The mixture A₅B₃C in a two-dimensional trap, with Coulomb forces

Five bosons A of mass 1, three bosons B of mass 1 and one particle C of mass 4 move in ℝ², each with p²/2m + ½mx² (ħ = ω = 1). A pair at distance r has V = 0.9/r for AA, V = 0.3/r for AB, V = 0.3/r for AC, V = 0.1/r for BB and V = 0.1/r for BC. E is the ground-state energy.

Bounds, including those on the pairs' levels, are rounded outwards (lower ones down, upper ones up). The gap and its percentage come from the printed numbers.

The total mass is 5 + 3 + 4 = 12. Post's identity makes H − 1 a sum of pair terms ½wp² + ½kr² + V, with k = mm′/12 and w = (m + m′)²/(12mm′). Bazley's projection certifies their levels.
pair | number | k | w | √(wk) | first order | level ≥
AA | 10 | 1/12 | 1/3 | 0.1667 | 0.1667 + 1.1280 | 0.7527
AB | 15 | 1/12 | 1/3 | 0.1667 | 0.1667 + 0.3760 | 0.4313
AC | 5 | 1/3 | 25/48 | 0.4167 | 0.4167 + 0.4756 | 0.8018
BB | 3 | 1/12 | 1/3 | 0.1667 | 0.1667 + 0.1253 | 0.2746
BC | 3 | 1/3 | 25/48 | 0.4167 | 0.4167 + 0.1585 | 0.5628
So E ≥ 1 + 10 × 0.7527 + 15 × 0.4313 + 5 × 0.8018 + 3 × 0.2746 + 3 × 0.5628 = 21.5177.

The internal kinetic energy of A₅ and B₃ can be reshared, since any normalized mix of pᵢ − P/N, pⱼ − P′/N′ and two species' relative momentum is conjugate to r, with P and P′ their total momenta. A share s from N bosons of total mass M gives like pairs w = 4s/M, and n unlike pairs √w = Σ√(s(N − 1)²/Mn) + √((M + M′)²/12MM′n). A gives 0.45 (was 5/12) to AA, 0.24 (was 1/4) to AB and 0.31 (was 1/3) to AC; B gives 0.38 (was 5/12) to AB, 0.24 (was 1/4) to BB and 0.38 (was 1/3) to BC (0.93 s to optimize).
pair | w, rounded down | √(wk) | first order | level ≥
AA | 0.45 × 4/5 ≥ 0.36000 | 0.1732 | 0.1732 + 1.1065 | 0.7581
AB | [√(0.24 × 16/75) + √(0.38 × 4/45) + √(16/675)]² ≥ 0.31812 | 0.1628 | 0.1628 + 0.3804 | 0.4283
AC | [√(0.31 × 16/25) + √(27/400)]² ≥ 0.49734 | 0.4072 | 0.4072 + 0.4811 | 0.7944
BB | 0.24 × 4/3 ≥ 0.32000 | 0.1633 | 0.1633 + 0.1266 | 0.2719
BC | [√(0.38 × 4/9) + √(49/432)]² ≥ 0.55912 | 0.4317 | 0.4317 + 0.1557 | 0.5758
Now E ≥ 1 + 10 × 0.7581 + 15 × 0.4283 + 5 × 0.7944 + 3 × 0.2719 + 3 × 0.5758 = 21.5206.

From above take exp(−½Σar²), with a = −0.011 for AA, 0.043 for AB, 0.27 for AC, 0.064 for BB and 0.29 for BC. A pair has ⟨r²⟩ = R and ⟨1/r⟩ = √(π/R), where R is its resistance in a network of conductances a. Modes within A have stiffness −5 × 0.011 + 3 × 0.043 + 1 × 0.27 = 0.344 and within B have stiffness 5 × 0.043 + 3 × 0.064 + 1 × 0.29 = 0.697. Energies are rounded up.
pair | R | (1/2)a(1/m + 1/m′) | (1/2)kR | ⟨V⟩ | all such pairs
AA | 2/0.344 ≈ 5.814 | −0.0110 | 0.2423 | 0.6616 | 8.9290
AB | (4/5)/0.344 + (2/3)/0.697 + 1/1.174 ≈ 4.134 | 0.0430 | 0.1723 | 0.2616 | 7.1535
AC | (4/5)/0.344 + 1/1.720 ≈ 2.907 | 0.1688 | 0.4845 | 0.3119 | 4.8260
BB | 2/0.697 ≈ 2.869 | 0.0640 | 0.1196 | 0.1047 | 0.8649
BC | (2/3)/0.697 + 1/1.306 ≈ 1.722 | 0.1813 | 0.2870 | 0.1351 | 1.8102
With the centre of mass, E ≤ 24.5836.

So 21.5206 ≤ E ≤ 24.5836. The gap 3.0630 is 24% of the trial state's Σ|⟨V⟩| = 12.8, and resharing gained little. Gaussians of the unrounded widths overshoot the reshared levels by totals of 1.7676 for AA, 0.6612 for AB, 0.4377 for AC, 0.0245 for BB and 0.0260 for BC, leaving 0.1460 for the trial state's extra kinetic energy and rounding.

Scaling every V gives:
V for AB | A's share to AB | Post | reshared | upper
0.06/r | 0.25 | 12.414 | 12.426 | 12.754
1.2/r | 0.25 | 42.888 | 42.890 | 55.090